The Ising ferromagnet in a field on the maple-leaf lattice, from its Lee–Yang zeros

The infinite maple-leaf lattice has sites A to F in each cell (r₁,r₂). The bonds are A–B, A–C, A–D, A–E(0,−1), A–F(0,−1), B–C, B–D(−1,0), B–E(−1,0), B–F(0,−1), C–D, C–E(−1,0), C–F, D–E, D–F, E–F and their translates, where a bare letter means cell 0. Relative to all spins up, each bond of unlike spins has weight u = e^(−2βJ) = 3/5, and each down spin z = e^(−2βh) = 1/3. Bound p = lim (ln Z)/N per site.

Bounds are rounded outwards (lower ones down, upper ones up), and the table's gaps come from the printed numbers.

By Lee and Yang all zeros lie at z = e^(iθ), so p is the mean of g(x) = ½ ln(4/9 + (1/3)x) over x = 2 − 2cos θ in [0, 4], and g's derivatives alternate in sign. The cluster expansion p = Σ bₖzᵏ gives cₖ = ⟨cos kθ⟩ = −k bₖ, and then ⟨x⟩ = 2 − 2c₁, ⟨x²⟩ = 6 − 8c₁ + 2c₂, and so on.

A cell has six sites of coordination 5, 15 bonds, eight triangles and nine four-rings. Expanding the density of down spins on Weitz's tree of self-avoiding walks gives:
b₁ = u⁵, so c₁ = −243/3125
b₂ = (5/2)u⁸ − 3u¹⁰, so c₂ ≈ −0.04770
b₃ = (4/3)u⁹ + 6u¹¹ − 21u¹³ + 14u¹⁵, so c₃ ≈ −0.04308
b₄ = (3/2)u¹⁰ + 6u¹² + 3u¹⁴ − (405/4)u¹⁶ + (339/2)u¹⁸ − 79u²⁰, so c₄ ≈ −0.04098
b₅ = 2u¹¹ + 8u¹³ + 8u¹⁵ − 73u¹⁷ − 320u¹⁹ + 1261u²¹ − 1382u²³ + (2481/5)u²⁵, so c₅ ≈ −0.03885
b₆ = (17/6)u¹² + 12u¹⁴ + 15u¹⁶ − (511/6)u¹⁸ − 458u²⁰ − (307/2)u²² + (13237/2)u²⁴ − (28085/2)u²⁶ + (22861/2)u²⁸ − (20039/6)u³⁰, so c₆ ≈ −0.03646
The next cₖ are about −0.0339, −0.0314, −0.0290.

For k = 0, 1, …, the moments mₖ = ⟨xᵏ⟩ begin 1, 6736/3125, then about 6.52668, 21.8465, 76.6452, 276.346. The means of (4 − x)xᵏ begin 5764/3125, then about 2.09540, 4.26017, 10.7410, 30.2344. These means, and the rules and series below, use the unrounded cₖ.

A Gauss, Radau or Lobatto rule replaces the spectrum by a few weighted nodes with the same moments up to order K, fixing none, one or both ends of x's range as nodes. The others are the roots of a polynomial that is orthogonal under the weight which vanishes at those ends. The rule integrates a Hermite interpolant of g, whose remainder has one sign, so rules with a node at 0 give lower bounds and the others upper bounds.
K = 1: Lobatto gives 0.4611 g(0) + 0.5389 g(4) ≈ −0.187 + 0.155, so p ≥ −0.032.
   Gauss gives g(2.156), so p ≤ 0.076.
K = 2: Radau gives 0.2881 g(0) + 0.7119 g(3.028) ≈ −0.117 + 0.133, so p ≥ 0.016.
   Radau gives 0.6440 g(1.136) + 0.3560 g(4) ≈ −0.0627 + 0.1024, so p ≤ 0.040.
K = 3: Lobatto gives 0.20346 g(0) + 0.52399 g(2.0331) + 0.27255 g(4) ≈ −0.0825 + 0.0302 + 0.0784, so p ≥ 0.0261.
   Gauss, from the roots of x² − 4.136x + 2.389, gives 0.4682 g(0.6941) + 0.5318 g(3.442) ≈ −0.0917 + 0.1236, so p ≤ 0.0319.
K = 4: Radau, from the roots of x² − 5.0354x + 5.1115, gives 0.1534 g(0) + 0.41241 g(1.4099) + 0.4342 g(3.626) ≈ −0.0622 − 0.0185 + 0.1091, so p ≥ 0.0284.
   Radau, from the roots of x² − 3.13947x + 1.25688, gives 0.3645 g(0.4710) + 0.419218 g(2.66846) + 0.21629 g(4) ≈ −0.09266 + 0.06039 + 0.06222, so p ≤ 0.0300.

Gaps are relative to the last row's midpoint, p ≈ 0.0293.
K | p ≥ | p ≤ | gap/p
5 | 0.02904 | 0.02947 | 1.5%
6 | 0.02920 | 0.02933 | 0.44%
7 | 0.029252 | 0.029288 | 0.12%
8 | 0.029266 | 0.029277 | 0.038%
9 | 0.0292700 | 0.0292731 | 0.011%
These rules and 9 exact moments took 1 s. Up to K = 1 the lower rules don't beat the trivial p ≥ 0. The cluster expansion begins with about 0.02592 + 0.002650 + 0.0005318 + 0.0001265 ≈ 0.02923. Over a range of z, until the bounds grow wide, K = 8 gives:
z | p ≥ | p ≤
1/10 | 0.008029 | 0.008030
1/4 | 0.021204 | 0.021205
1/3 | 0.029266 | 0.029277
1/2 | 0.04746 | 0.04784
3/4 | 0.077 | 0.090

The magnetization is M = ⟨(8/9)/(4/9 + (1/3)x)⟩. That function's derivatives have the opposite signs, so the K = 9 rules swap sides and give 0.932865 ≤ M ≤ 0.932926. Using only |cₖ| ≤ 1 beyond order 9 would leave a gap of 4.9×10⁻⁶ in p, 1.6 times the one in the row K = 9.